The transverse-field Ising model on an 8-site fragment of the face-centred cubic lattice, at Γ = 2

With Pauli matrices on 8 sites, H = C − Γ Σ Xᵢ and C = Σ J ZᵢZⱼ over 12 bonds:
J = 1 on 1–3, 1–4, 2–3, 2–6, 2–7, 3–4, 3–6, 3–7, 5–6, 5–8, 6–7, 6–8
Bound the lowest energy E₀.

Bounds are rounded outwards (lower ones down, upper ones up), and the values g(b) are rounded down before they are summed. Errors come from the printed bounds.

C is least, −4, in 54 configurations, such as {3,6} down, which frustrates 1–4, 2–7, 3–6, 5–8. So −4 − 8×2 = −20 ≤ E₀ ≤ −16, the energy with every X = 1. Give each site half of its bonds' energy, of size at most ½Σ|J|. Xᵢ anticommutes with that, so E₀ ≥ −4×√(2² + 1²) − 2×√(2² + 1.5²) − 2×√(2² + 2.5²) ≥ −20.348. That ignores frustration. Sharing out only 0.4C, and bounding the rest by C's minimum, E₀ ≥ −0.6×4 − 4×√(2² + 0.4²) − 2×√(2² + 0.6²) − 2×√(2² + 1²) ≥ −19.207.

No off-diagonal element is positive, so E₀ ≥ min Hψ/ψ over configurations, for any ψ > 0 (Barta). Take ψ = r^(C/2) with r = 0.824. If flipping site i raises C by 2bᵢ, then Hψ/ψ = Σ g(bᵢ) with g(b) = −b/2 − 2×0.824ᵇ, which is at least −3.26 at b = 5, −2.619 at 3, −2.358 at 2, −2.148 at 1, −2 at 0, −1.928 at −1, −1.946 at −2, −2.075 at −3, −2.765 at −5. The worst configuration at each value of C:
C | configurations | down spins of the worst | Hψ/ψ
−4 | 54 | {3,6} | 2g(3) + 2g(1) + 4g(0) ≥ −17.534
−2 | 72 | {3,5} | g(5) + g(2) + 3g(0) + 3g(−1) ≥ −17.402
0 | 36 | {2,3} | g(3) + 2g(1) + 2g(0) + g(−1) + 2g(−2) ≥ −16.735
2 | 48 | {3} | g(5) + 2g(0) + 2g(−1) + 2g(−2) + g(−3) ≥ −17.083
4 | 24 | {1,5} | 2g(2) + 2g(0) + 4g(−3) ≥ −17.016
6 | 8 | {2} | g(3) + g(−1) + 4g(−2) + 2g(−3) ≥ −16.481
8 | 12 | {1} | g(2) + g(0) + 2g(−2) + 3g(−3) + g(−5) ≥ −17.24
12 | 2 | {} | 4g(−2) + 2g(−3) + 2g(−5) ≥ −17.464
So Barta's bound is E₀ ≥ −17.534.

The eigenvector certifies −17.08823 ≤ E₀ ≤ −17.08822. It has mean X ≈ 0.95, and weight ≈ 0.40 on the 54 minima of C. Optimized Barta and Rayleigh bounds, with sizes counted after symmetry, and errors from that upper end relative to the 1.08822 that it gains below −16:
  log ψ ∝ C (1 parameter): −17.528 (40%) and −17.0825 (0.53%)
  a weight per bond (5 parameters): −17.399 (29%) and −17.0836 (0.42%)
  + ZᵢZⱼ at distance 2 (7 parameters): −17.200 (10%) and −17.08782 (0.037%)
  + all ZᵢZⱼ (8 parameters): −17.187 (9.1%) and −17.08786 (0.033%)
  + any function of each bᵢ (12 parameters): −17.0980 (0.90%) and −17.08821 (<0.01%)
Minimizing ⟨H⟩ subject only to ⟨O†O⟩ ≥ 0 needs no enumeration. It gives −17.129 (3.7%; 27 moments) with O spanned by 1 and single Paulis, −17.129 (3.7%; 53 moments) with bond ZZ too and −17.08825 (<0.01%; 234 moments, 0.2 s) with all bond strings.

The two simple lower bounds at other fields, each retuned, with wC shared out among the sites and the rest bounded by C's minimum:
Γ | w | anticommutation ≥ | r | Barta ≥ | E₀ ≤
0.25 | 0.05 | −5.91 | 0.55 | −5.36 | −4.97
1 | 0.2 | −11.61 | 0.731 | −10.25 | −9.70
3 | 0.6 | −26.82 | 0.869 | −25.16 | −24.79
10 | 1 | −81.04 | 0.9536 | −80.44 | −80.27